Counting the bound states of a Hulthén potential with exponential terms

(a) A particle in three dimensions has H = −∇² + V with V = −1/(e^r − 1) − e^(−r) − e^(−2r) (ħ²/2m = 1). How many levels E₀ < E₁ < … lie below the continuum among s states? Also enclose the highest of them.
(b) As in (a), with V = −1/(e^r − 1) − 2e^(−r) − e^(−2r).

Bounds are rounded outwards (lower ones down, upper ones up). Gaps and percentages come from the rounded numbers as printed.

(a) All levels below are those among s states. On u = rψ, with u(0) = 0, H acts as −u″ + Vu. Put z = 1 − e^(−r) ∈ (0, 1), so that z′ = 1 − z and V = −1/z − 1 + 3z − z². The continuum starts at 0, which is also the min–max value of any level that doesn't exist.

The Hulthén potential V₀ = −3/z has levels eₙ = −(3 + (n + 1)²)²/(2n + 2)² while (n + 1)² < 3, and a continuum from −3. Since
  z(V − V₀ − 3) = 2 − 4z + 3z² − z³ = (1 − z)[(z − 1)² + 1] ≥ 0
min–max gives E₁ ≥ −3 + 3 = 0. So there is at most one level among s states.

The state u = z e^(−ar) has ⟨zⁿ⁺¹⟩/⟨zⁿ⟩ = (n + 3)/(2a + n + 3), and kinetic energy a(a + 1). So ⟨H⟩ = a(a + 1) − a − 1 − 1 + 9/(2a + 3) − 6/((a + 2)(2a + 3)), which has a minimum near a = 0.329, and a = 1/3 gives E₀ ≤ 4/9 − 4/3 − 1 + 27/11 − 54/77 = −94/693 < −0.1356. That is below 0, so the count among s states is exactly one.

For real W(r), integrating ‖u′ + Wu‖² by parts gives H = A†A + U, with A = d/dr + W and U = V + W′ − W² (it is enough to treat u that vanish near r = 0). As A†A ≥ 0, E₀ ≥ inf U, and a number lies under U if the difference can be written with no negative term. With W = a/z + b + kz, U = −(a² + a)/z² + (−2ab + a − 1)/z − 2ak − b² + k − 1 + (−2bk − k + 3)z − (k² + 1)z², and inf U is largest near a = −1.00, b = 1.16 and k = 0.232. For W = −1/z + 6/5 + z/5,
  W′ = 1/z² − 1/z + 1/5 − z/5 and W² = 1/z² − 12/(5z) + 26/25 + 12z/25 + z²/25
  U = 2/(5z) − 46/25 + 58z/25 − 26z²/25
  z(U + 4/25) = 2/5 − 42z/25 + 58z²/25 − 26z³/25 = (1 − z)[(26/25)(z − 8/13)² + 2/325] ≥ 0
so E₀ ≥ −4/25 = −0.16.

So −0.1600 ≤ E₀ ≤ −0.1356, a gap of 18% of its binding energy. Numerically (uncertified) E₀ ≈ −0.13813. On the same scale the lower bound misses it by 16%, and the upper by 1.8%.

(b) Put z = 1 − e^(−r) ∈ (0, 1), so that z′ = 1 − z and V = −1/z − 2 + 4z − z².

The Hulthén potential V₀ = −3/z has levels eₙ = −(3 + (n + 1)²)²/(2n + 2)² while (n + 1)² < 3, and a continuum from −3. Since
  z(V − V₀ − 3) = 2 − 5z + 4z² − z³ = (1 − z)²(2 − z) ≥ 0
min–max gives E₁ ≥ −3 + 3 = 0. So there is at most one level among s states.

Take u = (1 + 4z/5)φ with φ = z e^(−3r/5), so that u′/φ = 1/z − 52z/25. Averaging over the normalized φ², ⟨zⁿ⁺¹⟩/⟨zⁿ⟩ = 5(n + 3)/(5n + 21), so ⟨1/z²⟩ = 88/25, ⟨1/z⟩ = 8/5, ⟨z⟩ = 5/7, ⟨z²⟩ = 50/91, ⟨z³⟩ = 1250/2821 and ⟨z⁴⟩ = 3125/8463. Then
  norm = ⟨1 + 8z/5 + 16z²/25⟩ = 1 + 8/7 + 32/91 = 227/91
  kinetic = ⟨1/z² − 104/25 + 2704z²/625⟩ = 88/25 − 104/25 + 416/175 = 304/175
  potential = ⟨−1/z − 18/5 + 4z/25 + 103z²/25 + 24z³/25 − 16z⁴/25⟩ = −8/5 − 18/5 + 4/35 + 206/91 + 1200/2821 − 2000/8463 = −15916/6045
and E₀ ≤ (304/175 − 15916/6045)/(227/91) < −0.359. That is below 0, so the count among s states is exactly one.

With W = a/z + b + kz, U = −(a² + a)/z² + (−2ab + a − 1)/z − 2ak − b² + k − 2 + (−2bk − k + 4)z − (k² + 1)z², and inf U is largest near a = −1.00, b = 1.17 and k = 0.457. For W = −1/z + 19/16 + 7z/16,
  W′ = 1/z² − 1/z + 7/16 − 7z/16 and W² = 1/z² − 19/(8z) + 137/256 + 133z/128 + 49z²/256
  U = 3/(8z) − 537/256 + 323z/128 − 305z²/256
  z(U + 25/64) = 3/8 − 437z/256 + 323z²/128 − 305z³/256 = (1 − z)[(305/256)(z − 341/610)² + 839/312320] ≥ 0
so E₀ ≥ −25/64 > −0.391.

So −0.391 ≤ E₀ ≤ −0.359, a gap of 8.9% of its binding energy. Numerically (uncertified) E₀ ≈ −0.3601. On the same scale the lower bound misses it by 8.6%, and the upper by 0.31%.